Closed-form bounds for a 16-site piece of the square lattice in the Hubbard model

The sites, with one orbital each, lie on a square grid:

 1   2   3   4
 5   6   7   8   9  10
    11  12  13  14
            15  16

The 22 nearest-neighbour bonds are 1–2–3–4, 5–6–7–8–9–10, 11–12–13–14, 15–16, 1–5, 2–6, 3–7, 4–8, 6–11, 7–12, 8–13, 9–14, 13–15 and 14–16. The Hamiltonian is H = −t Σ hᵢⱼ + U Σ nᵢ↑nᵢ↓, where hᵢⱼ = Σσ (c†ᵢσ cⱼσ + h.c.) hops along a bond. Here t = 1 and U = 3, so energies are in units of t.

We bracket E₀, the lowest energy of this finite lattice model with 16 electrons, from the bond graph and its spectrum. Working figures are rounded, while bounds come from interval arithmetic.

Bounds are rounded outwards (lower ones down, upper ones up), and working figures to the nearest. Gaps and percentages come from the printed bounds, and a percentage after “at least” is rounded down.

The graph is bipartite, with the eight sites 1, 3, 6, 8, 10, 12, 14 and 15 on one sublattice and eight on the other, so by Lieb's theorem the ground state has spin 0. Its adjacency matrix A has two zero eigenvalues, and the others are ±x, where y = x² solves y⁷ − 22y⁶ + 172y⁵ − 607y⁴ + 1021y³ − 759y² + 187y − 9 = 0. So x = 3.1008, 2.4104, 1.6313, 1.4866, 1.1435, 0.5773 and 0.2507. Dropping the repulsion gives E₀ ≥ −2Σx ≥ −21.202.

Langer and Mattis's bound splits H − 12 by spin, into two copies of Tσ + 0.75Σsᵢ(nᵢσ − ½), where Tσ is one spin's hopping and sᵢ = 2nᵢ,−σ − 1 = ±1 is conserved. With s the diagonal matrix of those signs, each is at least −½tr√(A² + 0.5625 − 0.75(As + sA)). Changing sign on one sublattice reverses only the last term, so by concavity it can be dropped:
E₀ ≥ 12 − tr√(A² + 0.5625) ≈ 12 − 2(3.1902 + 2.5244 + 1.7954 + 1.6651 + 1.3675 + 0.9465 + 0.7908) − 2×0.75 = −14.0598, and the certified bound is E₀ ≥ −14.060.

Counting closed walks avoids the eigenvalues. From tr A² = 44, Jensen's inequality gives E₀ ≥ 12 − 16√(11/4 + 0.5625) ≥ −17.121. The graph has 22 bonds, 45 two-bond paths, 93 three-bond paths, 21 three-armed stars, seven 4-cycles, 35 tailed 4-cycles and seven 6-cycles, so tr A⁴ = 2×22 + 4×45 + 8×7 = 280 and tr A⁶ = 2×22 + 12×45 + 6×93 + 12×21 + 48×7 + 12×35 + 12×7 = 2234. The Gauss rule with these moments of y = x² has nodes at the roots of 106y² − 976y + 829, 0.9467 and 8.2608, with weights 12.0552 and 3.9448. It can only overestimate √(y + 0.5625), whose fourth derivative is negative, so E₀ ≥ −14.528, which recovers 85% of the 3.061 that Jensen lost.

For upper bounds, let the two spins fill the negative levels of −A with opposite staggered potentials ±Δ. At Δ = 1, with ω = √(x² + Δ²), each eigenvalue ±x contributes −x²/ω to the hopping energy and Δ/ω to the total staggered moment.

x | eigenvalues | ω | x²/ω | Δ/ω
3.1008 | 2 | 3.2581 | 2.9511 | 0.3069
2.4104 | 2 | 2.6096 | 2.2264 | 0.3832
1.6313 | 2 | 1.9134 | 1.3908 | 0.5226
1.4866 | 2 | 1.7916 | 1.2335 | 0.5582
1.1435 | 2 | 1.5191 | 0.8608 | 0.6583
0.5773 | 2 | 1.1547 | 0.2886 | 0.8660
0.2507 | 2 | 1.0309 | 0.0610 | 0.9700
0.0000 | 2 | 1.0000 | 0.0000 | 1.0000

The hopping energy is −18.0244, and the moment per site is m = 0.65815. Each site's double occupancy is (1 − mᵢ²)/4, and uneven moments only lower the total, so this spin-density wave's repulsion is at most 12(1 − m²) ≈ 6.8021, and E₀ ≤ −11.222. A self-consistent unrestricted determinant reaches −11.274, with |n↑ − n↓| = 0.80 (10), 0.71 (4, 5, 11, 15), 0.70 (1), 0.69 (16), 0.65 (14), 0.63 (2), 0.62 (7), 0.61 (12), 0.59 (3), 0.57 (6), 0.56 (8, 13) and 0.54 (9) on the sites in brackets.

A product of singlets puts the two-electron ground state on 1–5, 2–3, 4–8, 6–11, 7–12, 9–10, 13–15 and 14–16 (1.5 − √6.25 = −1.0000 each). The other 14 bonds average to zero, so E₀ ≤ −8.000.

With the unrestricted determinant, −14.060 ≤ E₀ ≤ −11.274, a gap of 25% of that state's binding energy from separate sites. A matrix-product state of bond dimension 200 reaches −12.332, so at least 37% of that gap is on the upper side. The ground state is also a trial state at any other U′, with energy E₀ + (U′ − 3)D, where D = Σ⟨nᵢ↑nᵢ↓⟩. Langer and Mattis's bound is −19.583 at U′ = 0.5 and −8.961 at U′ = 7.5, so (−8.961 + 12.332)/4.5 ≤ D ≤ (−12.332 + 19.583)/2.5. The mean double occupancy D/16 therefore lies between 0.046 and 0.182.